Bounds on ground-state correlations in the spinless t–V model on a chain with triangles and five sites per cell at n = 1/2

Spinless fermions move on an infinite one-dimensional lattice with sites A, B, C, D and E in each cell. Each cell's bonds, with the far end's cell offset in brackets, are of four types:
  α: A–B
  β: A–D, B–D
  γ: C–E
  δ: D–E, C–D(1)
Coordination numbers are 2 for A, B, C and E, and 4 for D.

  H = Σ_bonds [−t T_ij + V q_i q_j],

with T_ij = c†_i c_j + h.c. and q_i = n_i − ½. Here t = 1 and V = −0.5. There are n = 1/2 fermions per site, or 5/2 per cell, and e is the ground-state energy per site. What can be proved about ⟨q(C0) q(E0)⟩ and ⟨T(A0,D0)⟩ and about other local means, in any ground state averaged over the translations and point symmetries of H? Sites are named by position, so B1 is site B of cell 1.

Bounds and proved ranges are rounded outwards (lower ends down, upper ends up), and a tiny safety margin can shift even round values. Percentages and ratios come from the printed numbers.

The state's expectation values (moments) have the given density, and obey four more kinds of constraint. Minimizing and maximizing a mean over all symmetric moments that do so is a semidefinite program, whose dual certifies the range.

Positivity: ⟨O†O⟩ ≥ 0 for every O on one bond, and for all linear combinations of the following. Operators are taken from windows: those of radius 0 to 7, counted in bonds, around the site C0 hold 1, 3, 7, 11, 13, 17, 21 and 23 sites. The largest supplies c_i. That of radius 6 supplies n_i; c†_i c_j; c_i c_j; q_i c_j. Here a pair i, j is a bond. Adjoints are included. These involve 610 moments and give e ≥ −0.62281.

Energy: a ground state lies below every trial state. Uncorrelated sites, filled at random, have energy 0. A Hartree–Fock state with about equal densities on equivalent sites gives e ≤ −0.61822. Matrix-product states of bond dimension 16, 40 and 100 give e ≤ −0.61946, −0.61970 and −0.61972. So the moments' energy is held below −0.61972.

Stationarity: ⟨[H, O]⟩ = 0 for every number-conserving O. A search among O of low degree gave 29 independent equations with no new moments, raising the bound to −0.62256. Examples follow.
O = c†_i c_j − h.c., with i = E1, j = D1, gives after merging equivalent terms
  2⟨q(C1)⟩ − 2⟨q(D1)⟩ + 2⟨T(A1,E1)⟩ − ⟨T(C1,D1)⟩ + ⟨T(C0,E1)⟩ + ⟨q(A1) T(D1,E1)⟩ − 0.5⟨q(C1) T(D1,E1)⟩ + 0.5⟨q(C0) T(D1,E1)⟩ = 0.
From the best trial state's unrounded means these terms are about 0.19, 0.03, −0.36, 0.08, 0.09, −0.01, −0.03 and 0.01, which cancel to two decimals. Without stationarity, the moments found at the lowest and highest ⟨q(C0) q(E0)⟩ make it −0.06 and 0.04.
O = c†_i c_j − h.c., with i = D0, j = A0, gives after merging equivalent terms
  −2⟨q(A0)⟩ + 2⟨q(D0)⟩ − ⟨T(A0,B0)⟩ + ⟨T(A0,D0)⟩ − 2⟨T(A0,E0)⟩ − ⟨q(E0) T(A0,D0)⟩ = 0.
From the best trial state's unrounded means these terms are about 0.17, −0.03, −0.83, 0.41, 0.36 and −0.08, which cancel to two decimals.
O = q_k c†_i c_j − h.c., with i = D0, j = A0, k = B0, gives after merging equivalent terms
  −2⟨q(A0) q(B0)⟩ + 2⟨q(A0) q(D0)⟩ + ⟨q(A0) T(B0,D0)⟩ − ⟨q(D0) T(A0,B0)⟩ − 2⟨q(A0) T(B0,E0)⟩ − ⟨q(A0) q(E0) T(B0,D0)⟩ = 0.
From the best trial state's unrounded means these terms are about 0.33, −0.08, −0.20, 0.09, −0.18 and 0.04, which cancel to two decimals.

Stability: the state is a ground state of H − μN for some chemical potential μ, so ⟨O†[H − μN, O]⟩ ≥ 0. This is imposed for linear combinations of one-site operators from the window of radius 6. Since μ is unknown, they have to conserve N. For Hermitian O it is the sum rule ⟨[O, [H, O]]⟩ ≥ 0:
  O = q(C0) gives ⟨T(C0,E0)⟩ + ⟨T(C0,D1)⟩ ≥ 0.

The table has the proved ranges as constraints are added, and then as some are weakened again.
constraints | ⟨q(C0) q(E0)⟩ | ⟨T(A0,D0)⟩ | seconds
single bonds and energy | −0.2500 to 0.2500 | −0.2606 to 1.0000 | <0.1
positivity and energy | −0.1129 to −0.0396 | 0.3382 to 0.4688 | 3
+ stationarity | −0.0990 to −0.0603 | 0.3920 to 0.4162 | 3
+ stability | −0.0990 to −0.0603 | 0.3920 to 0.4162 | 3
no energy ceiling | −0.2500 to 0.2500 | −0.0001 to 0.5963 | 2
no energy ceiling and no stability | −0.2500 to 0.2500 | −0.5998 to 0.5963 | 2
For ⟨q(C0) q(E0)⟩, stationarity narrows the range by 47%. With no ceiling it is 13 times as wide. For ⟨T(A0,D0)⟩, stationarity narrows the range by 81%. With no ceiling it is 25 times as wide, and there stability cuts 50% of the range.

With all constraints, the proved ranges are these, beside uncertified values.
mean | bonds apart | proved range | best trial state | mean field
⟨q(C0)⟩ | 0 | 0.073 to 0.100 | 0.094 | 0.094
⟨q(D0)⟩ | 0 | −0.022 to −0.004 | −0.014 | −0.015
⟨q(A0)⟩ | 0 | −0.092 to −0.064 | −0.086 | −0.087
⟨T(A0,D0)⟩ | 1 | 0.3920 to 0.4162 | 0.4092 | 0.4108
⟨T(C0,E0)⟩ | 1 | 0.606 to 0.661 | 0.632 | 0.635
⟨T(A0,B0)⟩ | 1 | 0.791 to 0.843 | 0.827 | 0.827
⟨T(D0,E0)⟩ | 1 | 0.508 to 0.532 | 0.522 | 0.523
⟨T(C0,E1)⟩ | 2 | 0.046 to 0.130 | 0.087 | 0.089
⟨T(A0,E0)⟩ | 2 | −0.189 to −0.166 | −0.178 | −0.179
⟨q(C0) q(E0)⟩ | 1 | −0.0990 to −0.0603 | −0.0828 | −0.0918
⟨q(D0) q(E0)⟩ | 1 | −0.072 to −0.033 | −0.060 | −0.070
⟨q(A0) q(B0)⟩ | 1 | −0.172 to −0.147 | −0.164 | −0.163
⟨q(A0) q(D0)⟩ | 1 | −0.044 to −0.031 | −0.040 | −0.041
⟨q(C0) q(D0)⟩ | 2 | −0.044 to 0.008 | −0.011 | −0.003
⟨q(A0) q(E0)⟩ | 2 | −0.032 to 0.009 | −0.017 | −0.016
⟨q(C0) q(E1)⟩ | 2 | −0.066 to 0.074 | 0.0003 | 0.007

The ranges prove, for instance, ⟨q(C0)⟩ > ⟨q(D0)⟩, ⟨q(C0)⟩ > ⟨q(A0)⟩, ⟨q(D0)⟩ > ⟨q(A0)⟩ and ⟨T(C0,E0)⟩ > ⟨T(A0,D0)⟩. They exclude none of the mean-field values. The energy itself is known to 0.46% of the 0.61972 gained over the uncorrelated sites: −0.62256 ≤ e ≤ −0.61972.